Closed-walk bounds for the Kitaev model on the simplex-decorated hyperoctagon lattice, K = (2, 1)

Spins 1/2, with their three Pauli matrices Γ, sit on the infinite hyperoctagon lattice with every site replaced by a fully connected group of sites, one for each of its bonds. Its 3D cell has twelve sites (A1 to A12), and A11(0,0,1) is A11 shifted by (0,0,1) cells. Each cell's 18 bonds form two symmetry classes:
class 1, K₁ = 2: A1–A9, A1–A11, A2–A3, A2–A4, A3–A4, A5–A7, A5–A8, A6–A10, A6–A12, A7–A8, A9–A11, A10–A12 (making triangles)
class 2, K₂ = 1: A1–A2, A3–A5, A4–A6, A7–A11(0,0,1), A8–A10(−1,0,0), A9–A12(0,1,0) (making dimers)
A site uses a different Γ for each of its bonds in H = Σ K ΓᵢΓⱼ. Bound the ground-state energy per site, e, without assuming a flux sector.

Bounds are rounded outwards (lower ones down, upper ones up). Gaps come from the printed bounds.

Kitaev's mapping turns H into free Majorana fermions with conserved bond signs uᵢⱼ = −uⱼᵢ = ±1. For the best signs, e = −⟨|ε|⟩/2, averaged over the eigenvalues ε of Mᵢⱼ = iKuᵢⱼ. Row sums show |ε| ≤ 5. The moments μₙ = ⟨εⁿ⟩ count closed walks, and odd loops cancel against their reverses. Let w₁ be the mean product of iu around these loops, from −1 (π flux) to 1:
w₁: A1–A2–A4–A6–A10–A8(1,0,0)–A5(1,0,0)–A3(1,0,0)–A2(1,0,0)–A1(1,0,0)–A11(1,0,0)–A7(1,0,−1)–A8(1,0,−1)–A10(0,0,−1)–A6(0,0,−1)–A4(0,0,−1)–A3(0,0,−1)–A5(0,0,−1)–A7(0,0,−1)–A11, six 20-site loops a cell
With ΣK² = 9 at A1,
  μ₂ = 9
  μ₄ = 129
  μ₆ = 1993
  μ₈ = 32257
  μ₁₀ = 539529
  μ₁₂ = 9240193
  μ₁₄ = 161037641
  μ₁₆ = 2844006401
  μ₁₈ = 50749718281
  μ₂₀ = 913159843969 + 20480w₁

Cauchy–Schwarz gives e ≥ −√μ₂/2 ≥ −1.5000. An even polynomial that touches t = |ε| from above at 3/2 and 4 uses more:
  20880 + 13465t² − 680t⁴ + 16t⁶ − 31944t = (2t − 3)²(t − 4)²(145 + 44t + 4t²) ≥ 0.
Averaging gives 31944⟨|ε|⟩ ≤ 86233 for any flux. So e ≥ −86233/63888 > −1.3498.

For a trial sector, take u = 1 along each bond as listed, but −1 on A1–A11 and A10–A12, repeated in every cell. Then w₁ = −1/3, and this sector has μ₄ = 129 and μ₆ = 1993. Hölder's inequality gives e ≤ −√(μ₂³/μ₄)/2 ≤ −1.1886, and polynomials under |ε| of degree 8, 12, 16, 20 and 32 give −1.2341, −1.2479, −1.2677, −1.2773 and −1.2816. An uncertified band sum is −1.2878.

Any even polynomial above |ε| on [0, 5] bounds e from below once every loop is given its worst flux. A linear program picks one of each degree, and Sturm's theorem checks it. An entry keeps the bound of an earlier polynomial, of the same or a lower degree, where that is higher. The last two columns describe the uncertified optimum.
degree | loop types | e ≥ | relative gap to −1.2816 | touches at t | w₁
2 | 0 | −1.5000 | 17% | 3.0 | –
4 | 0 | −1.4262 | 11% | 2.4, 5.0 | –
6 | 0 | −1.3481 | 5.2% | 1.3, 4.0 | –
8 | 0 | −1.3304 | 3.8% | 1.1, 3.8, 5.0 | –
10 | 0 | −1.3040 | 1.7% | 0.7, 3.2, 4.2 | –
12 | 0 | −1.3003 | 1.5% | 0.6, 3.1, 4.2, 5.0 | –
14 | 0 | −1.2963 | 1.1% | 0.6, 2.9, 3.7, 4.3 | –
16 | 0 | −1.2958 | 1.1% | 0.5, 2.8, 3.6, 4.3, 5.0 | –
18 | 0 | −1.2949 | 1.0% | 0.5, 2.4, 3.2, 3.9, 4.3 | –
20 | 1 | −1.2946 | 1.0% | 0.5, 2.2, 3.1, 3.8, 4.3, 5.0 | −1

The best lower bound is the table's entry for degree 20, from a separate polynomial that isn't printed. So −1.2946 ≤ e ≤ −1.2816. The 0.013 between the bounds is too wide for this energy argument to fix the sign of w₁.